Delsarte–Yudin bounds for 64 particles on the sphere S² with the harmonic contact repulsion max(0, 1 − r/0.8)²

N = 64 classical particles lie on the unit sphere in ℝ³, and r is the chord between two. The energy E sums max(0, 1 − r/0.8)² over all 2016 pairs, and E₀ is its minimum. Particles may coincide.

Bounds are rounded outwards (lower ones down, upper ones up). Gaps and the slack on the trial come from the printed bounds, and shares of the slack are rounded so that they add up.

Write max(0, 1 − r/0.8)² as f(t), with t = x·y = 1 − r²/2. The zonal polynomials of S² are P₁ = t, P₂ = (3t² − 1)/2, P₃ = (5t³ − 3t)/2, P₄ = (35t⁴ − 30t² + 3)/8, P₅ = (63t⁵ − 70t³ + 15t)/8, … By the addition theorem, each structure factor S_k = 1 + (1/32) Σ_pairs P_k(t) is a sum of squares. For h = Σ c_k P_k,
E = 2048 c₀ − 32 h(1) + Σ_pairs (f − h) + 32 Σ_(k≥1) c_k S_k,
so E₀ ≥ 2048 c₀ − 32 h(1) if h ≤ f and c₁, c₂, … ≥ 0. Numerically f = 0.0267 + 0.0749 P₁ + 0.109 P₂ + 0.125 P₃ + 0.122 P₄ + 0.104 P₅ + 0.0794 P₆ + 0.0547 P₇ + 0.0352 P₈ + … No coefficient with 1 ≤ k ≤ 20 is below −10⁻⁵.

Linear programs find h, and interval arithmetic proves h ≤ f. The dual optimum (uncertified) gives a particle w partners at each contact point t, and its first negative S_k shows the least degree worth trying next. Up to degree 4 nothing beats h = 0 noticeably.
degree | t (w) with w ≥ 0.01 | f(t) | lower bound | next S_k ≤ −0.002 (k ≤ 30) | seconds
5 | −0.779 (17.4), −0.019 (27.9), 0.743 (17.6) | 0, 0, 0.011 | 6.1 | S₆ = −18 | 0.1
7 | −0.864 (10.9), −0.355 (20.4), 0.311 (20.4), 0.825 (11.3) | 0, 0, 0, 0.068 | 24.42 | S₈ = −15 | 0.06
9 | −0.921 (6.4), −0.607 (13.1), −0.139 (16.1), 0.352 (14.6), 0.729 (8.9), 0.913 (3.8) | 0, 0, 0, 0, 0.006, 0.229 | 29.72 | S₁₀ = −1.5 | 0.08
12 | −1 (0.83), …, −0.13 (15.6), 0.352 (14.4), 0.729 (9.1), 0.914 (3.7) | 0, …, 0, 0, 0.006, 0.232 | 29.759 | S₁₃ = −13 | 0.1
30 | −0.976 (2.4), …, 0.503 (2.7), 0.72 (7.4), 0.805 (0.89), 0.911 (3.9) | 0, …, 0, 0.004, 0.048, 0.223 | 30.228 | – | 0.2

The best of 300 descents has, numerically, the point group C1, 64 inequivalent sites and the Delaunay coordinations 4 (×4), 5 (×15), 6 (×34), 7 (×11), with t from −0.999 to 0.937. Its S_k start 6.3×10⁻⁵, 0.00015, 0.00048, 0.0021, 0.00079, 0.0011, 0.0046, 0.0040. Its verified energy gives 30.228 ≤ E₀ ≤ 30.737. Random positions average 53.76, so the correlation energy (the amount that the upper bound saves) is 23.02. Relative to the correlation energy, the gap is 107% at degree 5, 27% at 7, 4.4% at 9, 4.2% at 12 and 2.2% at 30.

A short certificate is exactly
h = 0.02411 + 0.0683 P₁ + 0.0998 P₂ + 0.1134 P₃ + 0.108 P₄ + 0.0882 P₅ + 0.0611 P₆ + 0.035 P₇ + 0.0151 P₈ + 0.0041 P₉,
with h ≤ f proved on 22 subintervals. It has h(1) = 0.61711 against f(1) = 1, so E₀ ≥ 29.62. Its slack on the trial is 1.12. From unrounded values, the S_k supply 2.6% of that. The table shares out the rest, assigning the trial's pairs to the nearest local minimum of f − h.
t | P₁, P₂, P₃, P₄, P₅, P₆, P₇, P₈, P₉ | f | h | pairs | share of slack
−0.92 | −0.92, 0.77, −0.567, 0.335, −0.102, −0.108, 0.271, −0.374, 0.408 | 0 | −0.00001 | 240 | 3.5%
−0.609 | −0.609, 0.056, 0.349, −0.414, 0.175, 0.15, −0.319, 0.233, 0.015 | 0 | −0.00003 | 376 | 3.4%
−0.15 | −0.15, −0.466, 0.217, 0.293, −0.252, −0.175, 0.265, 0.078, −0.258 | 0 | −0.00001 | 513 | 7.3%
0.354 | 0.354, −0.312, −0.42, −0.026, 0.319, 0.229, −0.123, −0.282, −0.079 | 0 | −0.00005 | 488 | 29.9%
0.729 | 0.729, 0.297, −0.125, −0.382, −0.402, −0.218, 0.049, 0.258, 0.311 | 0.00636 | 0.00622 | 270 | 40.5%
0.913 | 0.913, 0.75, 0.533, 0.289, 0.048, −0.16, −0.312, −0.395, −0.403 | 0.22904 | 0.22900 | 129 | 12.8%

The same h gives E₀ ≥ 0.012055N² − 0.308555N for every N.
N | lower | upper
62 | 27.209 | 28.186
63 | 28.40 | 29.45
64 | 29.62 | 30.737
65 | 30.87 | 32.05
66 | 32.14 | 33.37